Contact wells on a network of wires

(a) A network has the vertices A, B, C, wires of lengths AB = 1 and AC = 1, and one infinite lead at A, one infinite lead at B and two infinite leads at C. A continuous ψ on it has the energy ∫ψ′² − Σgᵢψ(i)², with g = (2, 1/2, 3/2) at the vertices. Enclose the lowest energy E₀.
(b) As in (a), with g = (2, 1, 3/2).
(c) As in (a), with g = (2, 2, 3/2).

Bounds are rounded outwards (lower ones down, upper ones up). Gaps and percentages come from the rounded numbers as printed.

(a) At fixed values v on the wells, the least ∫(ψ′² + κ²ψ²) is κv·Mv. A stretch of length L adds coth κL to M's diagonal at both ends and −1/sinh κL between them, and a half-line adds 1. So E₀ ≥ −κ² exactly when κM − diag g ≥ 0, and as no off-diagonal entry is positive it is enough that κ(Mv)ᵢ ≥ gᵢvᵢ for one positive v. Rational e^κ makes M rational.

κ = ln 3 gives (coth, 1/sinh) = (5/4, 3/4) for L = 1. With v = (1, 1, 1),
  2 ln 3 ≥ 2, as (Mv)₁ = 7/2 − 3/4 − 3/4 = 2
  (3/2) ln 3 ≥ 1/2, as (Mv)₂ = −3/4 + 9/4 = 3/2
  (5/2) ln 3 ≥ 3/2, as (Mv)₃ = −3/4 + 13/4 = 5/2
so E₀ ≥ −ln²3 > −1.20695.

κ = ln(9/4) gives (coth, 1/sinh) = (97/65, 72/65) for L = 1. With v = (10, 6, 7),
  (1654/65) ln(9/4) ≥ 20, as (Mv)₁ = 518/13 − 432/65 − 504/65 = 1654/65
  (252/65) ln(9/4) ≥ 3, as (Mv)₂ = −144/13 + 972/65 = 252/65
  (869/65) ln(9/4) ≥ 21/2, as (Mv)₃ = −144/13 + 1589/65 = 869/65
so E₀ ≥ −ln²(9/4) > −0.65761.

κ = ln(11/5) gives (coth, 1/sinh) = (73/48, 55/48) for L = 1. Then v = (10, 6, 7) has Mv = (1225/48, 11/3, 211/16), and κv·Mv = (6125/24 + 22 + 1477/16) ln(11/5) < 200 + 18 + 147/2 = Σgv². So E₀ ≤ −ln²(11/5) < −0.62166.

So −0.65761 ≤ E₀ ≤ −0.62166, a gap of 5.8% of |E₀|. Numerically (uncertified) E₀ ≈ −0.622260. On the same scale the lower bounds −1.20695 and −0.65761 miss it by 94% and 5.7%, and the upper by 0.096%.

(b) κ = ln 3 gives (coth, 1/sinh) = (5/4, 3/4) for L = 1. With v = (1, 1, 1),
  2 ln 3 ≥ 2, as (Mv)₁ = 7/2 − 3/4 − 3/4 = 2
  (3/2) ln 3 ≥ 1, as (Mv)₂ = −3/4 + 9/4 = 3/2
  (5/2) ln 3 ≥ 3/2, as (Mv)₃ = −3/4 + 13/4 = 5/2
so E₀ ≥ −ln²3 > −1.207.

κ = ln(7/3) gives (coth, 1/sinh) = (29/20, 21/20) for L = 1. With v = (35, 29, 22),
  (1659/20) ln(7/3) ≥ 70, as (Mv)₁ = 273/2 − 609/20 − 231/10 = 1659/20
  (343/10) ln(7/3) ≥ 29, as (Mv)₂ = −147/4 + 1421/20 = 343/10
  (783/20) ln(7/3) ≥ 33, as (Mv)₃ = −147/4 + 759/10 = 783/20
so E₀ ≥ −ln²(7/3) > −0.718.

κ = ln(9/4) gives (coth, 1/sinh) = (97/65, 72/65) for L = 1. Then v = (1, 1, 1) has Mv = (23/13, 18/13, 31/13), and κv·Mv = (23/13 + 18/13 + 31/13) ln(9/4) < 2 + 1 + 3/2 = Σgv². So E₀ ≤ −ln²(9/4) < −0.657.

So −0.718 ≤ E₀ ≤ −0.657, a gap of 8.6% of |E₀|. Numerically (uncertified) E₀ ≈ −0.7134. On the same scale the lower bounds −1.207 and −0.718 miss it by 69% and 0.64%, and the upper by 7.9%.

(c) κ = ln 4 gives (coth, 1/sinh) = (17/15, 8/15) for L = 1. With v = (1, 1, 1),
  (11/5) ln 4 ≥ 2, as (Mv)₁ = 49/15 − 8/15 − 8/15 = 11/5
  (8/5) ln 4 ≥ 2, as (Mv)₂ = −8/15 + 32/15 = 8/5
  (13/5) ln 4 ≥ 3/2, as (Mv)₃ = −8/15 + 47/15 = 13/5
so E₀ ≥ −ln²4 > −1.922.

κ = ln 3 gives (coth, 1/sinh) = (5/4, 3/4) for L = 1. With v = (5, 9, 2),
  (37/4) ln 3 ≥ 10, as (Mv)₁ = 35/2 − 27/4 − 3/2 = 37/4
  (33/2) ln 3 ≥ 18, as (Mv)₂ = −15/4 + 81/4 = 33/2
  (11/4) ln 3 ≥ 3, as (Mv)₃ = −15/4 + 13/2 = 11/4
so E₀ ≥ −ln²3 > −1.207.

κ = ln(11/4) gives (coth, 1/sinh) = (137/105, 88/105) for L = 1. Then v = (1, 2, 0) has Mv = (29/15, 132/35, −88/105), and κv·Mv = (29/15 + 264/35) ln(11/4) < 2 + 8 = Σgv². So E₀ ≤ −ln²(11/4) < −1.023.

So −1.207 ≤ E₀ ≤ −1.023, a gap of 15% of |E₀|. Numerically (uncertified) E₀ ≈ −1.1879. On the same scale the lower bounds −1.922 and −1.207 miss it by 62% and 1.6%, and the upper by 14%.